What does it cost to align the spins of U⁶⁹⁺?

U⁶⁹⁺ (vanadium-like uranium) has 23 electrons and a fixed nucleus, with H = Σᵢ(−½∇ᵢ² − 92/rᵢ) + W (continuum, nonrelativistic, atomic units), where W sums 1/rᵢⱼ over 253 pairs. Bound the lowest energy E(S) at total spin S = 1/2, 5/2, 7/2, 11/2, 13/2, 15/2, 17/2, 21/2 and 23/2, and compare it with the ground state's, E₀.

Bounds, including those on the percentage cost of full polarization, are rounded outwards (lower ones down, upper ones up). Gaps and percentages come from the printed numbers.

The Hartree–Fock determinant [Ar] 3d⁵ ⁶S gives E₀ ≤ −20681. A multiplet of spin S or more has a component with 23/2 + S electrons up and 23/2 − S down, which fill levels separately. Without W, shell n holds n² of each at −4232/n²:

S | up, by shell | down, by shell | Σ 1/(2n²) | E(S) ≥
1/2 | 1 + 4 + 7 | 1 + 4 + 6 | 49/18 | −23041
5/2 | 1 + 4 + 9 | 1 + 4 + 4 | 49/18 | −23041
7/2 | 1 + 4 + 9 + 1 | 1 + 4 + 3 | 259/96 | −22836
11/2 | 1 + 4 + 9 + 3 | 1 + 4 + 1 | 763/288 | −22424
13/2 | 1 + 4 + 9 + 4 | 1 + 4 | 21/8 | −22218
15/2 | 1 + 4 + 9 + 5 | 1 + 3 | 81/32 | −21425
17/2 | 1 + 4 + 9 + 6 | 1 + 2 | 39/16 | −20631
21/2 | 1 + 4 + 9 + 8 | 1 | 9/4 | −19044
23/2 | 1 + 4 + 9 + 9 | 0 | 57/32 | −15077

This already excludes S ≥ 17/2 for the ground state. Smearing the 23 electrons to Gaussians of width s lowers their repulsion, and their difference from a screening charge (charges q shaped like exp(−r²/a²)) has a positive Coulomb energy. Dropping that square gives Onsager's inequality W ≥ Σᵢu(rᵢ) − D, with u(r) = maxₛ[Σq erf(r/√(a² + s²))/r − 1/(√(2π)s)] and D = ΣΣqq′/√(π(a² + a′²)). That leaves independent electrons, whose lowest levels we add up. In −½∇² − 92/r + u with no condition on the spin, (q, a) = (2, 0.017), (6.5, 0.049), (14.3, 0.13) gives D ≤ 2349.32 and, per electron, the lower bounds 1s² −3913.20, 2s² −835.86, 2p⁶ −818.38, 3s² −330.45, 3p⁶ −322.62, 3d⁵ −308.78, so E₀ ≥ −18548.92 − 2349.32 ≥ −20899.

Refitting the screening for each S, and taking a determinant of that spin, brackets each excitation energy:

S | determinant | E(S) ≤ | E(S) ≥ | E(S) − E₀
1/2 | [Ar] 3d⁵ | −20679 | −20899 | 0 to 220
5/2 | [Ar] 3d⁵ | −20681 | −20899 | 0 to 218
7/2 | [Ne] 3s² 3p⁵ 3d⁵ 4s | −20537 | −20751 | 0 to 362
11/2 | [Ne] 3s² 3p³ 3d⁵ 4s 4p² | −20242 | −20445 | 236 to 657
13/2 | [Ne] 3s 3p³ 3d⁵ 4s 4p³ | −20086 | −20282 | 399 to 813
15/2 | 1s² 2s² 2p⁵ 3s 3p³ 3d⁵ 4s 4p³ 4d | −19435 | −19617 | 1064 to 1464
17/2 | 1s² 2s² 2p⁴ 3s 3p³ 3d⁵ 4s 4p³ 4d² | −18776 | −18944 | 1737 to 2123
21/2 | 1s² 2s 2p³ 3s 3p³ 3d⁵ 4s 4p³ 4d⁴ | −17423 | −17560 | 3121 to 3476
23/2 | 1s 2s 2p³ 3s 3p³ 3d⁵ 4s 4p³ 4d⁵ | −13630 | −13733 | 6948 to 7269

Here are the certificates for four of these rows. For S = 7/2, (q, a) = (1.7, 0.016), (5.7, 0.044), (10.8, 0.11), (4.7, 0.2) and D ≤ 2283.45 (the unrounded sum of self-energies near 72.1, 295, 423, 44.1 and cross terms near 234, 186, 44.9, 586, 148, 251). For S = 11/2, (q, a) = (1.7, 0.016), (5.9, 0.045), (10.1, 0.11), (5.3, 0.24) and D ≤ 2189.91 (the unrounded sum of self-energies near 72.1, 309, 370, 46.7 and cross terms near 237, 174, 42.3, 566, 145, 229). For S = 17/2, (q, a) = (1.7, 0.016), (4, 0.044), (8.9, 0.1), (8.5, 0.25) and D ≤ 1881.83 (the unrounded sum of self-energies near 72.1, 145, 316, 115 and cross terms near 164, 169, 65.1, 368, 151, 317). For S = 23/2, (q, a) = (2.2, 0.028), (8.1, 0.085), (12.6, 0.23) and D ≤ 1481.62 (the unrounded sum of self-energies near 69.0, 308, 275 and cross terms near 225, 135, 470). Lower bounds on the filled levels:

subshell | S = 7/2 | S = 11/2 | S = 17/2 | S = 23/2
1s | 1↑ 1↓ −3917.07 | 1↑ 1↓ −3923.58 | 1↑ 1↓ −3955.38 | 1↑ −4020.79
2s | 1↑ 1↓ −839.35 | 1↑ 1↓ −844.41 | 1↑ 1↓ −863.02 | 1↑ −891.13
2p | 3↑ 3↓ −821.95 | 3↑ 3↓ −827.28 | 3↑ 1↓ −848.50 | 3↑ −881.66
3s | 1↑ 1↓ −332.50 | 1↑ 1↓ −335.39 | 1↑ −343.00 | 1↑ −353.09
3p | 3↑ 2↓ −324.82 | 3↑ −327.93 | 3↑ −336.40 | 3↑ −347.90
3d | 5↑ −311.36 | 5↑ −314.96 | 5↑ −324.86 | 5↑ −337.87
4s | 1↑ −176.29 | 1↑ −177.33 | 1↑ −180.08 | 1↑ −183.86
4p | empty | 2↑ −173.89 | 3↑ −176.93 | 3↑ −181.16
4d | empty | empty | 2↑ −171.62 | 5↑ −176.13

So E(7/2) ≥ −18466.73 − 2283.45 ≥ −20751, E(11/2) ≥ −18254.14 − 2189.91 ≥ −20445, E(17/2) ≥ −17061.41 − 1881.83 ≥ −18944 and E(23/2) ≥ −12251.03 − 1481.62 ≥ −13733. As −20445 > −20681, every ground state of U⁶⁹⁺ has S ≤ 9/2. S = 7/2 is not excluded: its determinant is 144 above the best one, but its gap is 214. Between neighbouring rows the bounds prove E(7/2) < E(11/2), E(13/2) < E(15/2), E(15/2) < E(17/2), E(17/2) < E(21/2) and E(21/2) < E(23/2).

Each gap, split by evaluating the steps in the determinant, against its exchange energy X (uncertified):

S | gap | smearing loss | dropped square | the rest | X | gap/X
1/2 | 220 | 99 | 119 | 2 | 242 | 0.91
5/2 | 218 | 98 | 118 | 2 | 244 | 0.89
7/2 | 214 | 95 | 116 | 3 | 240 | 0.89
11/2 | 203 | 89 | 111 | 3 | 236 | 0.86
13/2 | 196 | 86 | 108 | 2 | 236 | 0.83
15/2 | 182 | 80 | 100 | 2 | 227 | 0.80
17/2 | 168 | 73 | 93 | 2 | 220 | 0.76
21/2 | 137 | 59 | 77 | 1 | 211 | 0.65
23/2 | 103 | 39 | 63 | 1 | 190 | 0.54

From S = 1/2 to 23/2 the antiparallel pairs, which no Fermi hole keeps apart, go from 132 to 0, and the smearing loss from 41% to 21% of X. Full polarization costs between 33.5% and 34.8% of the total binding energy.